One proton and six neutrons in the 0f7/2 shell with a schematic force: bounds on the lowest T = 5/2 level

One proton and six neutrons occupy one j = 7/2 orbit, a finite basis of 16 states. In MeV,
H = 3 n₀ − 2 n₁ − 2 n₂ + 2 n₃ + 2 n₄ + n₅ + n₇,
where n_J counts the pairs of angular momentum J = 0, …, 7 (isospin 1 for even J, 0 for odd). Bound E, the lowest of the 21 levels with isospin T = 5/2 and any total spin I.

Bounds are rounded outwards (lower ones down, upper ones up), and the certificate's collected terms down. Gaps and percentages come from the printed numbers.

⟨H⟩ depends only on the mean n_J ≥ 0, so minimizing it under any conditions that every state obeys bounds E from below. There are 7·6/2 = 21 pairs, so E ≥ 21·(−2) = −42. Written as a sum over pairs, T² fixes Y = n₀ + n₂ + n₄ + n₆ at T(T + 1)/2 + 3·7·5/8 = 35/2. These sum rules still give −42.00, at n₁ = 7/2 and n₂ = 35/2.

The square of the rank-k multipole operator (k = 1, …, 7) can't be negative. Recoupled into pairs, it is G_k = 7 + 2 Σ R_k(J) n_J ≥ 0, with R_k(J) = −8(−1)^J{7/2 7/2 J; 7/2 7/2 k} (a 6j symbol). The isovector one (k ≥ 1) is G′_k = 21 + 2 (Σ_(J even) − 3 Σ_(J odd)) R_k(J) n_J ≥ 0. The SO(5) quasi-spin Casimir gives n₀ = [(7 − v)(15 − v)/4 + t(t + 1) − 35/4]/8 at seniority v and reduced isospin t. State counting allows (v, t) = (1, 1/2), (3, 3/2) and (3, 1/2), with n₀ = 13/8, 7/8 and 1/2, so 1/2 ≤ n₀ ≤ 13/8.

Of these 16 inequalities the minimum violates six. Each step imposes the violated one that raises the bound most. Only the closest runners-up are named, and bounds come from the unrounded minima.
1. G₁ = 7 − (126 n₀ + 118 n₁ + 102 n₂ + 78 n₃ + 46 n₄ + 6 n₅ − 42 n₆ − 98 n₇)/63 is −251/9 there. Imposing G₁ ≥ 0 gives E ≥ −17.60, at n₁ = 7/2, n₂ ≈ 5.30 and n₆ ≈ 12.20. In its place, G₆ (which was −7.0) would give −28.88, G₇ (which was −3.9) would give −33.63 and G′₇ (which was −12) would give −34.50.
2. G₄ = 7 + (1386 n₀ + 506 n₁ − 462 n₂ − 606 n₃ + 154 n₄ + 618 n₅ − 462 n₆ + 98 n₇)/693 is −19/9 there. Imposing G₄ ≥ 0 gives E ≥ −13.38, at n₀ = 19/24, n₁ = 7/2, n₂ = 35/8 and n₆ = 37/3. In its place, n₀ ≥ 1/2 would give −14.94, G₃ (which was −10) would give no gain and G′₇ (which was −0.34) would give no gain.
3. G₃ = 7 − (462 n₀ + 286 n₁ + 22 n₂ − 186 n₃ − 202 n₄ + 6 n₅ + 238 n₆ − 98 n₇)/231 is −12.0 there. Imposing G₃ ≥ 0 gives E ≥ −7.18, at n₀ = 1.085, n₂ ≈ 8.40, n₄ ≈ 1.44, n₆ ≈ 6.57 and n₇ = 7/2. In its place, G′₇ (which was −1.1) would give −13.08.
4. G₇ = 7 − (12870 n₀ − 10010 n₁ + 6006 n₂ − 2730 n₃ + 910 n₄ − 210 n₅ + 30 n₆ − 2 n₇)/6435 is −3.2 there. Imposing G₇ ≥ 0 gives E ≥ −6.64, at n₀ ≈ 0.5690, n₁ ≈ 0.7921, n₂ ≈ 7.192, n₄ ≈ 2.462, n₆ ≈ 7.277 and n₇ ≈ 2.708. In its place, G′₁ (which was −7.8) would give −6.79.
Now all 16 hold. For a certificate, subtract the conditions with rounded multipliers, collect terms, and give all 21 pairs the lowest coefficient:
H ≥ H − 1.0742 G₁ − 2.5627 G₄ − 0.65389 G₃ − 0.16801 G₇ − 2.9777 (Y − 35/2)
≥ 20.8981 − 1.3109 n₀ − 1.3110 n₁ − 1.3110 n₂ + 4.9731 n₃ − 1.3109 n₄ − 1.1716 n₅ − 1.3109 n₆ − 1.3109 n₇
≥ 20.8981 − 21·1.3110 ≥ −6.64.
Leaving out one group at a time, the linear program falls to −25.12 without the odd-rank G_k and to −7.38 without the even-rank G_k, and can spare seniority or the G′_k.

Trial states in this sector bound E from above. The one of seniority 1, with n_J ≈ 1.63, 0.29, 2.94, 0.68, 5.29, 1.07, 7.64, 1.46, gives E ≤ 12.89. The best T = 5/2 vector in 22 determinants (10 ms), with n_J ≈ 0.53, 0.38, 4.10, 0.61, 4.88, 0.75, 7.99, 1.76, gives E ≤ 6.12. The best vector's excess of 12.76 MeV over −6.64 comes from the certificate's terms (multiplier times value in the unrounded state), led by 2.5627·1.75 for G₄ (35%), 6.2841·0.607 for n₃ (30%), 1.0742·2.27 for G₁ (19%), 0.65389·2.33 for G₃ (12%) and 0.16801·2.25 for G₇ (3%).

For O of the form a†a†a† (T1) or a†a†a (T2), the three-body terms of O†O + OO† ≥ 0 cancel, which leaves 37 matrix conditions on the n_J, of size ≤ 8. Step 4 violates 15, above all T2 at rank 1/2 and isospin 1/2. That one implies −100 n₀ − 59 n₁ + 81 n₃ + 133 n₄ + 16 n₅ − 77 n₆ + 47 n₇ ≥ 0, where step 4 has −209, and this cut alone gives −3.76. With all 37, a minimum (uncertified) has n_J ≈ 0.50, 0.63, 5.46, 0.38, 4.17, 0.72, 7.37, 1.77.
conditions | E ≥ | gap | time
sum rules | −42.00 | 1185% | <1 ms
linear program | −6.64 | 314% | 2 ms
+ T1 | −1.78 | 195% | 30 ms
+ T2 | 0.90 | 129% | 70 ms
Gaps to the upper bound are shares of the 4.06 MeV of binding below 10.18, the mean energy of all T = 5/2 states. So 0.90 ≤ E ≤ 6.12 MeV, with the lower bound from the T2 row, whose own certificate isn't printed.

With one proton, other numbers of neutrons and the least isospin that each allows, the two lower bounds and the upper one are:
neutrons | levels | linear program | + T1, T2 | E ≤
4 | 45 | −9.66 | −6.42 | −2.40
5 | 38 | −10.69 | −3.44 | 0.82
6 | 21 | −6.64 | 0.90 | 6.12
7 | 7 | −0.44 | 6.42 | 11.30
8 | 1 | 12.34 | 14.10 | 16.63
The second difference E(5) + E(7) − 2E(6) is therefore between −9.26 and 10.32 MeV. Its sign is left open.